How much frustration a ferromagnet on the frustrated bilayer Lieb lattice survives, J = (J₁, −1, −0.25, −1)

Spins 1/2 sit on the infinite frustrated bilayer Lieb lattice. Its 2D cell has six sites (A1, A2, B1 to B4), and B1(0,−1) is B1 shifted by (0,−1) cells. Each cell's 19 bonds form four symmetry classes:
class 1, J₁ > 0: A1–B1, A1–B1(0,−1), A1–B4, A1–B4(−1,0), A2–B2, A2–B2(0,−1), A2–B3, A2–B3(−1,0) (in a layer, making separate nets)
class 2, J₂ = −1: A1–A2 (rungs, making dimers)
class 3, J₃ = −0.25: B1–B2, B3–B4 (rungs, making dimers)
class 4, J₄ = −1: A1–B2, A1–B2(0,−1), A1–B3, A1–B3(−1,0), A2–B1, A2–B1(0,−1), A2–B4, A2–B4(−1,0) (diagonals between the layers, making separate nets)
H = Σ J Sᵢ·Sⱼ counts each bond once, with ħ = 1. Bound J₁*, the largest J₁ at which the fully polarized state is a ground state.

Bounds, including the single magnon's threshold, are rounded outwards (lower ones down, upper ones up). Gaps and percentages come from the printed bounds, but the figure after “at least” is the exact difference, rounded down.

Let p₁, p₂, p₃, p₄ average the singlet projector Π = 1/4 − S·S by class. A cell's energy exceeds the polarized state's by −8J₁p₁ + p₂ + 0.5 p₃ + 8p₄. Three spins obey aΠ₁₂ + bΠ₂₃ ≥ Π₁₃/(1/a + 1/b) for a, b > 0, like conductances in series. The path A1–A2–B1 spans a class-1 bond. Sharing each ferromagnetic coupling among that path's symmetry copies gives 1/8 to its one class-2 bond and 1 to its one class-4 bond. So J₁* ≥ 1/(8 + 1) = 1/9.

To test a magnon, tilt the spins by small angles proportional to u = 0, 11, 12, −1, −1, 12 on A1, A2, B1, B2, B3, B4 in every cell. A bond's Π is then proportional to (Δu)², and by class Σ(Δu)² is 8 × 12² = 1152, 121, 2 × 13² = 338 and 8 × 1² = 8. So J₁* ≤ (121 + 0.25 × 338 + 8)/1152 = 427/2304 < 0.186.

Each of these optimized states lies below the polarized one for J₁ over its entry, by interval arithmetic.
state | J₁* ≤
one magnon, with Bloch phases (0°, 0°) per cell | 0.185
six unentangled spins, repeated by (1,0) (0,1), with p₁ = 0.50 | 0.188
one 12-site cluster, repeated by (1,1) (1,−1), with p₁ = 0.50 | 0.172
one 12-site cluster joined by three 4-site gates, repeated by (1,1) (1,−1), with p₁ = 0.51 | 0.172
A search for compact bound states of two, three or four magnons found none that beats one magnon.

Spread the coefficients of −8J₁p₁ + p₂ + 0.5 p₃ + 8p₄ over a cluster to make an operator W, perhaps with added terms whose weights cancel over equivalent places. If W ≥ 0, then summing its symmetry copies shows that no state lies below the polarized one, so J₁* ≥ J₁. Here are six of 47 clusters tried with tuned weights, each the best trade-off of bound and simplicity in its size range, except one, picked as a weaker contrast:
I, a class-3 bond with its four neighbours: B1, B2, A1, A2, A1(0,1), A2(0,1)
II, a tetrahedron with two of its eight neighbours: A1, A2, B1, B2, B1(0,−1), B2(0,−1)
III, B1 with its five neighbours and two further sites: B1, B2, A1, A1(0,1), A2, A2(0,1), B1(0,1), B1(0,−1)
IV, a class-2 bond with its eight neighbours: A1, A2, B1, B2, B3, B4, B1(0,−1), B2(0,−1), B3(−1,0), B4(−1,0)
V, a triangle with eight of its nine neighbours and two further sites: A1, B1, B2, A2, A1(0,1), A2(0,1), B1(0,−1), B4, B4(−1,0), B3, B3(−1,0), B4(0,1), B4(−1,1)
VI, a class-3 bond with its four neighbours and eight further sites: B1, B2, A1, A2, A1(0,1), A2(0,1), B3, B4, B3(−1,0), B3(0,1), B4(−1,0), B4(0,1), B3(−1,1), B4(−1,1)
The table has the best J₁ at which a search by Newton's method certified each, to 0.001, with the number of free weights in brackets.
cluster | sites | equal weights | tuned weights | added pair terms | added four-site terms | gap relative to 0.172 | seconds
I | 6 | 0.166 | none free | none free | none free | 3.5% | <0.1
II | 6 | 0.165 | none free | none free | none free | 4.1% | <0.1
III | 8 | 0.166 | 0.167 (4) | 0.167 (5) | 0.167 (14) | 2.9% | 0.4
IV | 10 | 0.167 | none free | none free | none free | 2.9% | 0.4
V | 13 | 0.166 | 0.169 (16) | 0.169 (32) | not run | 1.7% | 30
VI | 14 | 0.168 | 0.168 (3) | none free | not run | 2.3% | 2

At J₁ = 0.16, number the sites of I from 1 to 6 and share out these weights evenly:
Π, class 1, total −1.28: −1.28 over 1–3, 1–5, 2–4, 2–6
Π, class 2, total 1: 1 over 3–4, 5–6
Π, class 3, total 0.5: 0.5 over 1–2
Π, class 4, total 8: 8 over 1–4, 1–6, 2–3, 2–5
Interval Cholesky factorization proves W ≥ 0.036 outside the polarized multiplet, where it vanishes, so J₁* ≥ 0.16. The table's 0.166 comes from a separate certificate at that J₁, with equal weights.

The best lower bound is the table's entry for V with tuned weights, whose certificate isn't printed. So 0.169 ≤ J₁* ≤ 0.172. Cluster V closes 95% of the distance from 1/9 to 0.172. The softest single magnon found would put the threshold at 0.185, which the state of one 12-site cluster proves too high by at least 0.012.